Casimir bounds for Ni₁₂ as a polyhedron of 4 triangles, 2 quadrilaterals and 4 pentagons

All 12 sites are Ni²⁺ (s = 1). H = Σ J Sᵢ·Sⱼ over 20 bonds (model values, cm⁻¹):
J = 8 on 1–2, 1–11, 1–12, 3–4, 5–7, 6–7, 7–8, 9–10
J = 4 on 2–3, 2–4, 3–6, 4–5, 5–6, 5–12, 6–11, 8–9, 8–10, 9–12, 10–11, 11–12
Bound E₀, the lowest of its 531,441 energies, by splitting H into solvable pieces.

Bounds are rounded outwards (lower ones down, upper ones up). Gaps, the slack and its shares come from the printed numbers.

If H is a sum of pieces, E₀ is at least the sum of their lowest eigenvalues. S(A) sums the spins on the sites A, so S(A)² = Σ s(s+1) + 2Σ Sᵢ·Sⱼ. Two such spins of sizes a and b, coupled to c (written a ⊗ b → c), have S(A)·S(B) = [c(c+1) − a(a+1) − b(b+1)]/2. Images are under the 4 symmetries generated by (3 4)(5 6)(9 10)(11 12) and (1 7)(2 8)(3 9)(4 10)(5 11)(6 12).

Minimizing each bond, E₀ ≥ −8×8×1×(1 + 1) − 12×4×1×(1 + 1) = −224. That would need S₅·S(4,6,7,12) = −4×2 = −8, below its minimum −5.

A star is a site with some of its neighbours. A linear program shares the couplings among stars:
  4 S₁·S(2,11,12) ≥ −4×1×(3 + 1) = −16; likewise S₇·S(5,6,8)
  4 S₃·S(2,4,6) ≥ −4×1×(3 + 1) = −16; likewise S₄·S(2,3,5), S₉·S(8,10,12) and S₁₀·S(8,9,11)
  2 S₅·S(6,7,12) ≥ −2×1×(3 + 1) = −8; likewise S₆·S(5,7,11), S₁₁·S(1,6,12) and S₁₂·S(1,5,11)
  2 S₁·S(2,11) ≥ −2×1×(2 + 1) = −6; likewise S₁·S(2,12), S₇·S(5,8) and S₇·S(6,8)
Pairs in several pieces get their full J: 4 + 2×2 = 8 on 1–2, 1–11; 2×4 = 8 on 3–4; 2×2 = 4 on 5–6, 5–12 (and pairs equivalent by symmetry). So E₀ ≥ −2×16 − 4×16 − 4×8 − 4×6 = −152. No weights do better: ⟨Sᵢ·Sⱼ⟩ = −2 on 1–2, 3–4, 5–6, 7–8, 9–10, 11–12; −1 on 1–11, 1–12, 2–3, 2–4, 3–6, 4–5, 5–7, 5–12, 6–7, 6–11, 8–9, 8–10, 9–12, 10–11 obeys all such inequalities at this energy. But it makes S(1,11,12)² = 6 + 2×(−2×1 − 2) = −2, below its minimum 0.

Adding triangles:
  8 S₁·S(2,11,12) ≥ −8×1×(3 + 1) = −32; likewise S₇·S(5,6,8)
  2 S₅·S(4,6,12) ≥ −2×1×(3 + 1) = −8; likewise S₆·S(3,5,11), S₁₁·S(6,10,12) and S₁₂·S(5,9,11)
  2 S(2,3,4)² ≥ 0; likewise S(8,9,10)²
  2 S₃·S(4,6) ≥ −2×1×(2 + 1) = −6; likewise S₄·S(3,5), S₉·S(10,12) and S₁₀·S(9,11)
Pairs in several pieces get their full J: 4 + 2×2 = 8 on 3–4; 2×2 = 4 on 3–6, 5–6, 5–12 (and pairs equivalent by symmetry). Subtract the squares' s(s+1) terms, 12×2 = 24. So E₀ ≥ −2×32 − 4×8 − 4×6 − 24 = −144. Bicliques such as S(3,5)·S(4,6) gain nothing.

S(A)², S(B)² and S(A)·S(B) commute, so mixed pieces are solvable too, bonded or not:
  −S₂·S(3,6,11,12) + 0.25 S(3,6,11,12)² is least at 1 ⊗ 2 → 3: −2 + 0.25×6 = −0.5 [4 images]
  −0.5 S(5,12)·S(2,3,6) + 0.75 S(5,12)² is least at 1 ⊗ 3 → 4: −0.5×3 + 0.75×2 = 0 [4 images]
  8 S₁·S(2,11,12) + 1.5 S(2,11,12)² is least at 1 ⊗ 2 → 1: 8×(−3) + 1.5×6 = −15 [2 images]
  3.5 S₃·S(2,4,6) + 0.75 S(2,4,6)² is least at 1 ⊗ 2 → 1: 3.5×(−3) + 0.75×6 = −6 [4 images]
  −0.5 S₂·S₁₁ ≥ −0.5×1×1 = −0.5; likewise S₂·S₁₂, S₅·S₈ and S₆·S₈
  S₃·S₄ ≥ −1×(1 + 1) = −2; likewise S₉·S₁₀
  −S₃·S₅ ≥ −1×1 = −1; likewise S₄·S₆, S₉·S₁₁ and S₁₀·S₁₂
  −0.5 S₃·S₁₁ ≥ −0.5×1×1 = −0.5; likewise S₄·S₁₂, S₅·S₉ and S₆·S₁₀
  S₅·S₆ ≥ −1×(1 + 1) = −2; likewise S₁₁·S₁₂
Pairs in several pieces get their full J: 3.5 + 1.5 − 1 = 4 on 2–3; 1.5 − 0.5 − 1 = 0 on 2–5, 3–5; 3 − 2×0.5 − 2×1 = 0 on 2–11; 2×3.5 + 1 = 8 on 3–4; 3.5 + 0.5 = 4 on 3–6; 0.5 − 0.5 = 0 on 3–11, 3–12; 3 + 1 + 2×0.5 − 2×0.5 = 4 on 5–6; 2×0.5 − 2×0.5 = 0 on 5–11; 2×1.5 + 2×0.5 = 4 on 5–12 (and pairs equivalent by symmetry). Subtract the squares' s(s+1) terms, 28×2 = 56. So E₀ ≥ −4×0.5 − 2×15 − 4×6 − 4×0.5 − 2×2 − 4×1 − 4×0.5 − 2×2 − 56 = −128.

Any state's mean energy bounds E₀ from above. A collinear state with 2, 3, 5, 7, 9, 11 down frustrates 1–12, 2–3, 5–7, 8–10 and gives −6×8 − 10×4 + 2×4 + 2×8 = −64. In a coupled state Sᵢ acts as gᵢS(A) (projection theorem), with g = 1 at first. Joining A to B adds the energy K times the product S(A)·S(B), where K = Σ J gᵢgⱼ over the bonds between them:
  Align S(2,11) to 2: g = 1/2.
  Align S(4,6) to 2: g = 1/2.
  Align S(5,8) to 2: g = 1/2.
  Align S(10,12) to 2: g = 1/2.
  S₃ with S(4,6), 1 ⊗ 2 → 1: product (2 − 2 − 6)/2 = −3, K = 8×(1/2) + 4×(1/2) = 6, energy −18; g scales by (2 − 3)/2 = −1/2 and 3/2.
  S₉ with S(10,12), 1 ⊗ 2 → 1: product (2 − 2 − 6)/2 = −3, K = 8×(1/2) + 4×(1/2) = 6, energy −18; g scales by (2 − 3)/2 = −1/2 and 3/2.
  S₁ with S(2,11), 1 ⊗ 2 → 1: product (2 − 2 − 6)/2 = −3, K = 2×8×(1/2) = 8, energy −24; g scales by (2 − 3)/2 = −1/2 and 3/2.
  S(5,8) with S₇, 2 ⊗ 1 → 1: product (2 − 6 − 2)/2 = −3, K = 2×8×(1/2) = 8, energy −24; g scales by (6 − 3)/2 = 3/2 and −1/2.
  S(1,2,11) with S(5,7,8), 1 ⊗ 1 → 2: product (6 − 2 − 2)/2 = 1, K = 0, energy 0; g scales by 1/2 and 1/2.
  S(3,4,6) with S(9,10,12), 1 ⊗ 1 → 2: product (6 − 2 − 2)/2 = 1, K = 0, energy 0; g scales by 1/2 and 1/2.
  S(1,2,5,7,8,11) with S(3,4,6,9,10,12), 2 ⊗ 2 → 0: product (0 − 6 − 6)/2 = −6, K = 2×8×(−1/4)×(3/8) + 2×4×(−1/4)×(3/8) + 8×4×(3/8)×(3/8) = 2.25, energy −13.5.
So E₀ ≤ −2×18 − 2×24 − 13.5 = −97.5, with S = 0.

method | certified E₀ | relative gap to −107.49
20 bonds | ≥ −224.00 | 108%
+ 76 stars | ≥ −152.00 | 41%
+ 4 triangles | ≥ −144.00 | 34%
+ 3 bicliques | ≥ −144.00 | 34%
30 pieces as above | ≥ −128.00 | 19%
best mixed pieces found on pairs, ≤ 6 connected sites, stars or bicliques (0.1 s) | ≥ −122.49 | 14%
SDP, ⟨O†O⟩ ≥ 0 for O linear in the spins (22 moments, <0.1 s) | ≥ −149.02 | 39%
SDP, O quadratic (621 moments, 0.4 s) | ≥ −111.24 | 3.5%
collinear | ≤ −64.00 | 40%
coupled | ≤ −97.50 | 9.3%
matrix-product state (80 multiplets kept, S = 0, 1 s) | ≤ −107.49 | 0

Uncertified ⟨Sᵢ·Sⱼ⟩, averaged over images, in the matrix-product state (coupled state in brackets): −1.685 (−1.500) on 1–2, −0.675 (−0.469) on 1–11, −0.125 (−0.141) on 2–3, −1.640 (−1.500) on 3–4, −0.977 (−1.172) on 3–6, −0.561 (−0.844) on 5–6, −1.322 (−0.844) on 5–12. The last split's slack, −107.49 + 128 = 20.51, divides among its pieces by how far their means in that state (from unrounded correlations) exceed their minima:
piece | mean | minimum | share with images
3.5 S₃·S(2,4,6) + 0.75 S(2,4,6)² | −4.8 | −6 | 23%
−0.5 S(5,12)·S(2,3,6) + 0.75 S(5,12)² | 1.0 | 0 | 20%
−S₂·S(3,6,11,12) + 0.25 S(3,6,11,12)² | 0.25 | −0.5 | 15%
S₅·S₆ | −0.56 | −2 | 14%
8 S₁·S(2,11,12) + 1.5 S(2,11,12)² | −13.85 | −15 | 11%
−S₃·S₅ | −0.74 | −1 | 5%
−0.5 S₂·S₁₁ | −0.26 | −0.5 | 5%
−0.5 S₃·S₁₁ | −0.31 | −0.5 | 4%
S₃·S₄ | −1.64 | −2 | 4%
Rounding makes the shares total 101%.